Casimir bounds for a Heisenberg magnet in a field on an infinite decorated chain of three sites per cell

Site i has spin sᵢ and spin vector Sᵢ (ħ = 1). H is the sum of h over all shifts of the site numbers by multiples of 3. Enclose the ground-state energy per cell, e₀, for
  (a) h = 3S₁·S₃ + S₂·S₃ + S₂·S₅ + 2S₃·S₅ + 3S₃·S₆ − 17(S₁ᶻ + S₂ᶻ + S₃ᶻ), with all spins 3/2
  (b) h = S₁·S₃ + 2S₂·S₃ + 2S₂·S₅ + 2S₃·S₅ + S₃·S₆ − 8(S₁ᶻ + S₂ᶻ + S₃ᶻ), with spin 3/2 on sites 1 and 3; 1/2 on site 2

Bounds are rounded outwards (lower ones down, upper ones up). Percentages come from the rounded numbers as printed.

(a) Giving each term its own lowest eigenvalue, e₀ ≥ −114. Larger blocks can do better, and the addition of angular momenta solves some of them. Translates of a term count as the same term.

If the spins of two groups of sites add up to p ≥ q, the scalar product of their spin vectors is at least −q(p + 1). Two groups of sites whose spins add up to p and q have, at total spin S, a scalar product of at least [S(S+1) − p(p+1) − q(q+1)]/2. When a block's field μ equals one of its allowed values of S, S(S+1)/2 − μS is least there. Allowing single bonds to take shares of the field, write h as the sum of the left sides in
  (5/6)(−S₂·S₅) ≥ −15/8
  11(−S₁ᶻ) ≥ −33/2
  3[S₁·S₃ − 2(S₁ + S₃)ᶻ] ≥ 3[(6 − 2·(15/4))/2 − 4] = −57/4
  (11/6)[S₅·S₂ − 3(S₂ + S₅)ᶻ] ≥ (11/6)[(12 − 2·(15/4))/2 − 9] = −99/8
  2[S₅·S₃ − 2(S₃ + S₅)ᶻ] ≥ 2[(6 − 2·(15/4))/2 − 4] = −19/2
  S₂·S₃ − 2(S₂ + S₃)ᶻ ≥ (6 − 2·(15/4))/2 − 4 = −19/4
  (1/2)S₆·S₃ ≥ −(1/2)·(3/2)·(5/2) = −15/8
  (5/2)[S₆·S₃ − (S₃ + S₆)ᶻ] ≥ (5/2)[(2 − 2·(15/4))/2 − 1] = −75/8
The shared terms add up: −5/6 + 11/6 = 1 for S₂·S₅; −11 − 3·2 = −17 for S₁ᶻ; −3·2 − 2·2 − 1·2 − (5/2)·2 = −17 for S₃ᶻ; −(11/6)·6 − 2·2 − 1·2 = −17 for S₂ᶻ; 1/2 + 5/2 = 3 for S₃·S₆. So e₀ ≥ −141/2 = −70.5.

Allowing stars (a site with some of its neighbours), write h as the sum of the left sides in
  (25/4)(−S₁ᶻ) ≥ −75/8
  S₅·S₂ − 3(S₂ + S₅)ᶻ ≥ (12 − 2·(15/4))/2 − 9 = −27/4
  (17/6)[S₆·S₃ − (S₃ + S₆)ᶻ] ≥ (17/6)[(2 − 2·(15/4))/2 − 1] = −85/8
  (1/6)[S₆·(S₃ + S₄) − (7/2)(S₃ + S₄ + S₆)ᶻ] ≥ (1/6)[(63/4 − 15/4 − 12)/2 − 49/4] = −49/24
  (5/6)[S₃·(S₁ + S₂) − (7/2)(S₁ + S₂ + S₃)ᶻ] ≥ (5/6)[(63/4 − 15/4 − 12)/2 − 49/4] = −245/24
  (11/6)[S₃·(S₁ + S₅) − (7/2)(S₁ + S₃ + S₅)ᶻ] ≥ (11/6)[(63/4 − 15/4 − 12)/2 − 49/4] = −539/24
  (1/6)[S₃·(S₁ + S₂ + S₅) − 5(S₁ + S₂ + S₃ + S₅)ᶻ] ≥ (1/6)[(30 − 15/4 − 99/4)/2 − 25] = −97/24
Here −25/4 − (1/6)·(7/2) − (5/6)·(7/2) − (11/6)·(7/2) − (1/6)·5 = −17 for S₁ᶻ; −1·6 − (5/6)·(7/2) − (11/6)·(7/2) − (1/6)·10 = −17 for S₂ᶻ; 17/6 + 1/6 = 3 for S₃·S₆; −(17/6)·2 − (1/6)·7 − (5/6)·(7/2) − (11/6)·(7/2) − (1/6)·5 = −17 for S₃ᶻ; 1/6 + 5/6 + 11/6 + 1/6 = 3 for S₁·S₃; 5/6 + 1/6 = 1 for S₂·S₃; 11/6 + 1/6 = 2 for S₃·S₅. So e₀ ≥ −131/2 = −65.5. Allowing fully connected groups gains nothing. Allowing bipartite blocks (two groups with every bond between them) gains nothing.

For an upper bound, take the state, repeated every six sites, with
  S₃ and S₁ + S₅ + S₆ (spin 9/2) coupled to spin 4 up, with scalar product −17/4 and ⟨S₁ᶻ⟩ = ⟨S₅ᶻ⟩ = ⟨S₆ᶻ⟩ = 41/30, ⟨S₃ᶻ⟩ = −1/10
  S₂ᶻ = S₄ᶻ = 3/2
In a group of sites at its largest spin p, Sᵢ acts as sᵢ/p times the group's spin, and an inner bond gives sᵢsⱼ. The moments follow from a rule: if spins p and q are coupled to total spin S with Sᶻ = S, the first has the mean z component [S(S+1) + p(p+1) − q(q+1)]/(2S + 2). A bond between separate factors of the state gives ⟨Sᵢᶻ⟩⟨Sⱼᶻ⟩. Two cells give e₀ ≤ [3·(−17/12) + (3/2)·(−1/10) + (3/2)·(41/30) + 2·(−17/12) + 3·(−17/12) + 3·(3/2)·(41/30) + 9/4 + (41/30)·(3/2) + 2·(41/30)·(3/2) + 3·(41/30)·(−1/10) − 17·7]/2 = −4286/75 ≤ −57.1466.

Hence −65.5 ≤ e₀ ≤ −57.1466, a gap of 15% of the trial energy's depth below the spectrum's mean (at 0).

(b) Term by term, e₀ ≥ −42.

Allowing single bonds to take shares of the field, write h as the sum of the left sides in
  5(−S₁ᶻ) ≥ −15/2
  −S₂ᶻ ≥ −1/2
  S₁·S₃ − 3(S₁ + S₃)ᶻ ≥ −27/4
  2[S₅·S₂ − (S₂ + S₅)ᶻ] ≥ 2[(2 − 2·(3/4))/2 − 1] = −3/2
  (1/2)S₅·S₃ ≥ −(1/2)·(1/2)·(5/2) = −5/8
  (3/2)[S₅·S₃ − 2(S₃ + S₅)ᶻ] ≥ (3/2)[(6 − 3/4 − 15/4)/2 − 4] = −39/8
  2S₂·S₃ ≥ −2·(1/2)·(5/2) = −5/2
  S₆·S₃ − (S₃ + S₆)ᶻ ≥ (2 − 2·(15/4))/2 − 1 = −15/4
Here −5 − 1·3 = −8 for S₁ᶻ; −1 − 2·2 − (3/2)·2 = −8 for S₂ᶻ; −1·3 − (3/2)·2 − 1·2 = −8 for S₃ᶻ; 1/2 + 3/2 = 2 for S₃·S₅. So e₀ ≥ −28.

Allowing stars, write h as the sum of the left sides in
  (103/19)(−S₁ᶻ) ≥ −309/38
  (20/19)[S₅·S₂ − (S₂ + S₅)ᶻ] ≥ (20/19)[(2 − 2·(3/4))/2 − 1] = −15/19
  S₆·S₃ − 2(S₃ + S₆)ᶻ ≥ −19/4
  (9/19)S₅·(S₂ + S₃ + S₆ + S₈) ≥ −(9/19)·(1/2)·5 = −45/38
  (8/19)[S₃·(S₁ + S₂) − (5/2)(S₁ + S₂ + S₃)ᶻ] ≥ (8/19)[(35/4 − 15/4 − 6)/2 − 25/4] = −54/19
  (8/19)[S₃·(S₁ + S₅) − (5/2)(S₁ + S₃ + S₅)ᶻ] ≥ −54/19
  (18/19)[S₃·(S₂ + S₅) − (3/2)(S₂ + S₃ + S₅)ᶻ] ≥ (18/19)[(15/4 − 15/4 − 2)/2 − 9/4] = −117/38
  (3/19)[S₃·(S₁ + S₂ + S₅) − 3(S₁ + S₂ + S₃ + S₅)ᶻ] ≥ (3/19)[(12 − 15/4 − 35/4)/2 − 9] = −111/76
Here −103/19 − (8/19)·(5/2) − (8/19)·(5/2) − (3/19)·3 = −8 for S₁ᶻ; 20/19 + (9/19)·2 = 2 for S₂·S₅; −(20/19)·2 − (8/19)·(5/2) − (8/19)·(5/2) − (18/19)·3 − (3/19)·6 = −8 for S₂ᶻ; −1·4 − (8/19)·(5/2) − (8/19)·(5/2) − (18/19)·(3/2) − (3/19)·3 = −8 for S₃ᶻ; 9/19 + 8/19 + 18/19 + 3/19 = 2 for S₃·S₅, S₂·S₃; 8/19 + 8/19 + 3/19 = 1 for S₁·S₃. So e₀ ≥ −953/38 ≥ −25.0790.

Over all pairs of a group with total spin S, Σ Sᵢ·Sⱼ = [S(S+1) − Σ sᵢ(sᵢ+1)]/2. Allowing fully connected groups, write h as the sum of the left sides in
  (110/21)(−S₁ᶻ) ≥ −55/7
  (11/21)[S₁·S₃ − 3(S₁ + S₃)ᶻ] ≥ (11/21)[(12 − 2·(15/4))/2 − 9] = −99/28
  (26/21)[S₅·S₂ − (S₂ + S₅)ᶻ] ≥ (26/21)[(2 − 2·(3/4))/2 − 1] = −13/14
  (5/21)[S₃·(S₁ + S₂) − (5/2)(S₁ + S₂ + S₃)ᶻ] ≥ (5/21)[(35/4 − 15/4 − 6)/2 − 25/4] = −45/28
  (5/21)[S₃·(S₁ + S₅) − (5/2)(S₁ + S₃ + S₅)ᶻ] ≥ −45/28
  (16/21)[S₂·S₃ + S₂·S₅ + S₃·S₅ − (3/2)(S₂ + S₃ + S₅)ᶻ] ≥ (16/21)[(15/4 − 2·(3/4) − 15/4)/2 − 9/4] = −16/7
  (19/42)[S₃·S₅ + S₃·S₆ + S₅·S₆ − (3/2)(S₃ + S₅ + S₆)ᶻ] ≥ (19/42)[(15/4 − 2·(15/4) − 3/4)/2 − 9/4] = −57/28
  (23/42)[S₃·S₅ + S₃·S₆ + S₅·S₆ − (5/2)(S₃ + S₅ + S₆)ᶻ] ≥ (23/42)[(35/4 − 2·(15/4) − 3/4)/2 − 25/4] = −23/7
Here −110/21 − (11/21)·3 − (5/21)·(5/2) − (5/21)·(5/2) = −8 for S₁ᶻ; 11/21 + 5/21 + 5/21 = 1 for S₁·S₃; −(11/21)·3 − (5/21)·(5/2) − (5/21)·(5/2) − (16/21)·(3/2) − (19/42)·3 − (23/42)·5 = −8 for S₃ᶻ; 26/21 + 16/21 = 2 for S₂·S₅; −(26/21)·2 − (5/21)·(5/2) − (5/21)·(5/2) − (16/21)·3 − (19/42)·(3/2) − (23/42)·(5/2) = −8 for S₂ᶻ; 5/21 + 16/21 + 19/42 + 23/42 = 2 for S₂·S₃, S₃·S₅; 19/42 + 23/42 = 1 for S₃·S₆. So e₀ ≥ −162/7 ≥ −23.1429. Allowing bipartite blocks gains nothing.

For an upper bound, take the state, repeated every six sites, with
  S₃ + S₆ (spin 3) and S₅ coupled to spin 5/2 up, with scalar product −2 and ⟨S₃ᶻ⟩ = ⟨S₆ᶻ⟩ = 10/7, ⟨S₅ᶻ⟩ = −5/14
  S₁ᶻ = S₄ᶻ = 3/2, S₂ᶻ = 1/2
Two cells give e₀ ≤ [(3/2)·(10/7) + 2·(1/2)·(10/7) + 2·(1/2)·(−5/14) + 2·(−1) + 9/4 + (3/2)·(10/7) + 2·(−1) + 2·(−5/14)·(1/2) + 2·(10/7)·(1/2) + (10/7)·(10/7) − 8·6]/2 = −8091/392 ≤ −20.6403.

Hence −23.1429 ≤ e₀ ≤ −20.6403, a gap of 12% of the trial energy's depth below the spectrum's mean (at 0).